A particle in a polyiamond of 41 triangles

·· ·· ▼A ▲B ▼C ▲D ▼E ·· ··
·· ▼F ▲G ▼H ▲I ▼J ▲K ·· ··
▼L ▲M ▼N ▲O ▼P ▲Q ▼R ▲S ▼T
▲U ▼V ▲W ▼X ▲Y ▼Z ▲a ▼b ··
▼c ▲d ▼e ▲f ▼g ▲h ▼i ▲j ··
·· ▼k ▲l ▼m ▲n ▼o ·· ·· ··

These equilateral triangles of side 1 are joined along their common edges. Bound the lowest eigenvalue λ₁ of the continuum −∇² with hard walls. How much must be known about the higher levels?

Bounds are rounded outwards (lower ones down, upper ones up), and the tabulated levels μ are rounded down and Ritz values up. Gaps come from the printed bounds.

The area is 41√3/4, so Faber–Krahn gives λ₁ ≥ 1.023. Along the three lattice directions, chord lengths ℓ are at most (6, 5, 5) in O and P; (5, 5, 5) in N and Q; (6, 5, 4) in X. Each chord costs at least π²/ℓ², |∇ψ|² is 2/3 of the three squared derivatives' sum, and no triangle, listed or not, has a smaller Σ1/ℓ² than the first, so λ₁ ≥ (2π²/3)(1/36 + 1/25 + 1/25) ≥ 0.7091.

Crouzeix–Raviart functions are linear on each triangle and match only at edge midpoints. Their lowest level μ obeys μu = 16u − 4s, where s sums u over the other edges of an edge's two triangles. By Collatz–Wielandt, the largest s/u for any positive u on the 51 inner edges bounds μ from below:

edge | u | s | s/u ≤
AB | 17 | 21 + 41 = 62 | 3.648
BC | 21 | 17 + 41 + 19 = 77 | 3.667
BH | 41 | 17 + 21 + 53 + 62 = 153 | 3.732
CD | 19 | 21 + 15 + 34 = 70 | 3.685
DE | 15 | 19 + 34 = 53 | 3.534
DJ | 34 | 19 + 15 + 57 + 35 = 126 | 3.706
FG | 31 | 53 + 62 = 115 | 3.710
GH | 53 | 41 + 31 + 62 + 62 = 196 | 3.699
GN | 62 | 31 + 53 + 62 + 85 = 231 | 3.726
HI | 62 | 41 + 53 + 57 + 81 = 232 | 3.742
IJ | 57 | 34 + 62 + 81 + 35 = 212 | 3.720
IP | 81 | 62 + 57 + 94 + 88 = 301 | 3.717
JK | 35 | 34 + 57 + 39 = 130 | 3.715
KR | 39 | 35 + 68 + 41 = 144 | 3.693
LM | 31 | 62 + 53 = 115 | 3.710
MN | 62 | 62 + 31 + 53 + 85 = 231 | 3.726
MV | 53 | 31 + 62 + 37 + 68 = 198 | 3.736
NO | 85 | 62 + 62 + 94 + 98 = 316 | 3.718
OP | 94 | 81 + 85 + 98 + 88 = 352 | 3.745
OX | 98 | 85 + 94 + 90 + 98 = 367 | 3.745
PQ | 88 | 81 + 94 + 68 + 86 = 329 | 3.739
QR | 68 | 39 + 88 + 86 + 41 = 254 | 3.736
QZ | 86 | 88 + 68 + 92 + 72 = 320 | 3.721
RS | 41 | 39 + 68 + 19 + 27 = 153 | 3.732
ST | 19 | 41 + 27 = 68 | 3.579
Sb | 27 | 41 + 19 + 40 = 100 | 3.704
UV | 37 | 53 + 17 + 68 = 138 | 3.730
Uc | 17 | 37 + 25 = 62 | 3.648
VW | 68 | 53 + 37 + 90 + 73 = 253 | 3.721
WX | 90 | 98 + 68 + 73 + 98 = 337 | 3.745
We | 73 | 68 + 90 + 50 + 65 = 273 | 3.740
XY | 98 | 98 + 90 + 92 + 87 = 367 | 3.745
YZ | 92 | 86 + 98 + 87 + 72 = 343 | 3.729
Yg | 87 | 98 + 92 + 71 + 64 = 325 | 3.736
Za | 72 | 86 + 92 + 40 + 50 = 268 | 3.723
ab | 40 | 27 + 72 + 50 = 149 | 3.725
ai | 50 | 72 + 40 + 47 + 26 = 185 | 3.700
cd | 25 | 17 + 50 + 24 = 91 | 3.640
de | 50 | 73 + 25 + 24 + 65 = 187 | 3.740
dk | 24 | 25 + 50 + 13 = 88 | 3.667
ef | 65 | 73 + 50 + 71 + 49 = 243 | 3.739
fg | 71 | 87 + 65 + 49 + 64 = 265 | 3.733
fm | 49 | 65 + 71 + 23 + 24 = 183 | 3.735
gh | 64 | 87 + 71 + 47 + 34 = 239 | 3.735
hi | 47 | 50 + 64 + 34 + 26 = 174 | 3.703
ho | 34 | 64 + 47 + 16 = 127 | 3.736
ij | 26 | 50 + 47 = 97 | 3.731
kl | 13 | 24 + 23 = 47 | 3.616
lm | 23 | 49 + 13 + 24 = 86 | 3.740
mn | 24 | 49 + 23 + 16 = 88 | 3.667
no | 16 | 34 + 24 = 58 | 3.625

So μ ≥ 16 − 4×367/98 = 50/49, from OX and XY. Liu's bound 1/λ₁ ≤ 1/μ + (0.1893h)² allows for what such functions miss on triangles of side h. With h = 1 it gives λ₁ ≥ 0.9844. From above, take a continuous piecewise linear ψ with these values on the lattice with h = 1/2, where dots lie on the wall:

         ·   ·   ·   ·   ·   ·   ·
           ·   1   3   3   1   ·
     ·   ·   ·   5   6   5   ·
       ·   3   7  10  10   6   ·
 ·   ·   ·   8  13  14  12   7   ·   ·   ·
   ·   3   9  15  18  17  13   7   2   ·
     ·   8  15  19  20  17  11   5   ·
   ·   6  13  18  20  18  14   7   ·
 ·   4  10  15  18  18  14   8   ·
   ·   5  10  14  15  13   8   3   ·
     ·   5   9  10  10   6   ·   ·   ·
       ·   3   5   5   4   ·
         ·   ·   ·   ·   ·

With Σψ² = 7609 and Σψψ′ = 21046 over neighbouring pairs, λ₁ ≤ 32(22827 − 21046)/(22827 + 21046) ≤ 1.300. On finer meshes, the same two methods give:

h | edges | μ | lower | upper | gap/upper | time
1/2 | 225 | 1.1726 | 1.160 | 1.291 | 10% | 10 ms
1/4 | 942 | 1.2044 | 1.201 | 1.247 | 3.7% | 20 ms
1/8 | 3852 | 1.216 | 1.215 | 1.233 | 1.5% | 50 ms
1/16 | 15576 | 1.22082 | 1.2206 | 1.2270 | 0.52% | 0.6 s (also bounding λ₂ to λ₅)

The finest mesh also proves λ₂ ≥ ρ = 2.61. For a normalized trial state u of energy Λ < ρ and a field σ with div σ = −Λu, let η² = ∫|σ − ∇u|². Lehmann–Goerisch gives 1/λ₁ ≤ 1/Λ + ρη²/(Λ²(ρ − Λ)).

degree | triangles | η² | lower | upper Λ | gap/upper | time
2 | 164 | 0.0115 | 1.210 | 1.232 | 1.8% | 10 ms
4 | 164 | 0.00274 | 1.2203 | 1.2255 | 0.42% | 20 ms
2 | 296, graded | 0.00162 | 1.2221 | 1.22521 | 0.25% | 20 ms
4 | 428, graded | 1.3×10⁻⁵ | 1.223752 | 1.223777 | 0.0020% | 50 ms

Keep degree 4 without grading, whose lowest Ritz values are 1.2255, 2.624, 3.496 and 4.544. With n states, ρ must bound level n + 1 and exceed the n-th of these.

n | source of ρ | ρ | λ₁ ≥ | gap/1.2255
1 | two equal discs (Krahn–Szegő) | 2.04 | 1.2186 | 0.56%
1 | h = 1/2 | 2.46 | 1.2200 | 0.45%
1 | h = 1/4 | 2.57 | 1.2202 | 0.43%
1 | h = 1/16 | 2.61 | 1.2203 | 0.42%
2 | h = 1/16 | 3.47 | 1.2212 | 0.35%
4 | h = 1/16 | 5.46 | 1.2219 | 0.29%